The monomer–dimer gas on the hyperoctagon lattice

The infinite hyperoctagon lattice has sites A, B, C and D in each cell (r₁,r₂,r₃). The bonds are A–B, A–C(1,0,0), A–D(0,0,−1), B–C, B–D, C–D(0,1,0) and their translates, where a bare letter means cell 0. Dimers cover bonds, no two sharing a site, with activity z = 1. Bound the pressure p = lim (ln Z)/N per site.

Bounds are rounded outwards (lower ones down, upper ones up). Gaps and percentages come from the printed numbers.

By Heilmann–Lieb the matching polynomial's roots are real, with squares x ≤ 4(3 − 1) = 8. So p is the mean of g(x) = ½ ln(1 + x), whose derivatives alternate in sign. By Godsil, ⟨xᵏ⟩ counts closed walks of length 2k on the tree of self-avoiding paths.

From any site, the paths of 1, 2, … steps number 3, 6, 12, 24, 48, and the closed walks of 2, 4, … steps 3, 3² + 3×2 = 15, 3³ + 2×3×6 + 3×2² + 12 = 87, then 543 and 3543.
With six rings of 10 bonds per cell, the mean first departs from that on the tree of all non-reversing paths at k = 10: 57959535 − 20×6/4 = 57959505.

For k = 0, 1, …, the moments mₖ = ⟨xᵏ⟩ begin 1, 3, 15, 87, 543, 3543, 23823, 163719. The means of (8 − x)xᵏ begin 5, 9, 33, 153, 801, 4521.

A Gauss, Radau or Lobatto rule replaces the spectrum by a few weighted nodes with the same moments up to order K, fixing none, one or both ends of x's range as nodes. The others are the roots of a polynomial that is orthogonal under the weight which vanishes at those ends. The rule integrates a Hermite interpolant of g, whose remainder has one sign, so rules with a node at 0 give lower bounds and the others upper bounds.
K = 1: Lobatto gives (5/8) g(0) + (3/8) g(8), so p ≥ 0.411.
   Gauss gives g(3), so p ≤ 0.694.
K = 2: Radau gives (2/5) g(0) + (3/5) g(5), so p ≥ 0.537.
   Radau gives (25/31) g(9/5) + (6/31) g(8) ≈ 0.415 + 0.213, so p ≤ 0.628.
K = 3: Lobatto gives (7/22) g(0) + (81/143) g(11/3) + (3/26) g(8) ≈ 0 + 0.436 + 0.127, so p ≥ 0.563.
   Gauss, from the roots of x² − 7x + 6, gives (3/5) g(1) + (2/5) g(6) ≈ 0.2079 + 0.3892, so p ≤ 0.598.
K = 4: Radau, from the roots of x² − 9x + 16, gives (1/4) g(0) + 0.4660 g((9 − √17)/2) + 0.2840 g((9 + √17)/2) ≈ 0 + 0.288 + 0.287, so p ≥ 0.575.
   Radau, from the roots of 7x² − 39x + 24, gives 0.5050 g((39 − √849)/14) + 0.4200 g((39 + √849)/14) + (3/40) g(8) ≈ 0.135 + 0.372 + 0.082, so p ≤ 0.589.
K = 5: Lobatto, from the roots of 2x² − 15x + 21, gives (3/14) g(0) + 0.41104 g((15 − √57)/4) + 0.32295 g((15 + √57)/4) + (3/58) g(8) ≈ 0 + 0.21615 + 0.30563 + 0.05682, so p ≥ 0.5786.
   Gauss, from the roots of x³ − 11x² + 30x − 12, gives 0.41684 g(0.48118) + 0.3727 g(3.609) + 0.21048 g(6.9095) ≈ 0.08188 + 0.28474 + 0.21764, so p ≤ 0.5843.
K = 6: Radau, from the roots of x³ − 13x² + 48x − 44, gives (2/11) g(0) + 0.3526 g(1.374) + 0.3047 g(4.485) + 0.1609 g(7.141) ≈ 0 + 0.1524 + 0.2593 + 0.1687, so p ≥ 0.5804.
   Radau, from the roots of 9x³ − 85x² + 192x − 60, gives 0.36620 g(0.37106) + 0.341648 g(2.91959) + 0.25488 g(6.1538) + (6/161) g(8) ≈ 0.05778 + 0.23334 + 0.25076 + 0.04094, so p ≤ 0.5829.

Gaps are relative to the last row's midpoint, p ≈ 0.582, and some odd K are skipped.
K | p ≥ | p ≤ | gap/p
6 | 0.5804 | 0.5829 | 0.43%
7 | 0.5810 | 0.5821 | 0.19%
8 | 0.58134 | 0.58182 | 0.082%
10 | 0.581530 | 0.581627 | 0.017%
12 | 0.581566 | 0.581588 | 0.0038%
14 | 0.5815747 | 0.5815791 | 0.00076%
16 | 0.58157637 | 0.58157735 | 0.00017%
These rules and 16 exact moments took 0.4 s. The Mayer series begins 3/2 − 15/4 + 29/2 − 543/8 ≈ −55.63, with growing terms. At K = 8, knowing only x ≤ 16 gives p ≤ 0.58198, and having no ceiling p ≤ 0.58209, which multiply the gap by 1.3 and 1.6.

The covered share of the sites is ρ = ⟨zx/(1 + zx)⟩. Its derivatives in x alternate too, and the rules without the top node are Padé approximants. These are the first few.
ρ ≤ 3z/(1 + 3z) = 0.7500
ρ ≥ 3z/(1 + 5z) = 0.5000
ρ ≤ (3z + 6z²)/(1 + 7z + 6z²) ≤ 0.6429
ρ ≥ (3z + 12z²)/(1 + 9z + 16z²) ≥ 0.5769
ρ ≤ (3z + 18z² + 12z³)/(1 + 11z + 30z² + 12z³) ≤ 0.6112
K = 16 gives 0.600004 ≤ ρ ≤ 0.600016. The Bethe approximation, which ignores rings, gives p ≈ 0.58157540, and that lies 0.00017% of p below the lower bound. As z → ∞, the upper rule for ½⟨ln x⟩ puts the entropy of close-packed dimers at most 0.1981 per site, where the Brègman–Kahn–Lovász bound ln(3!)/6 is 0.2987.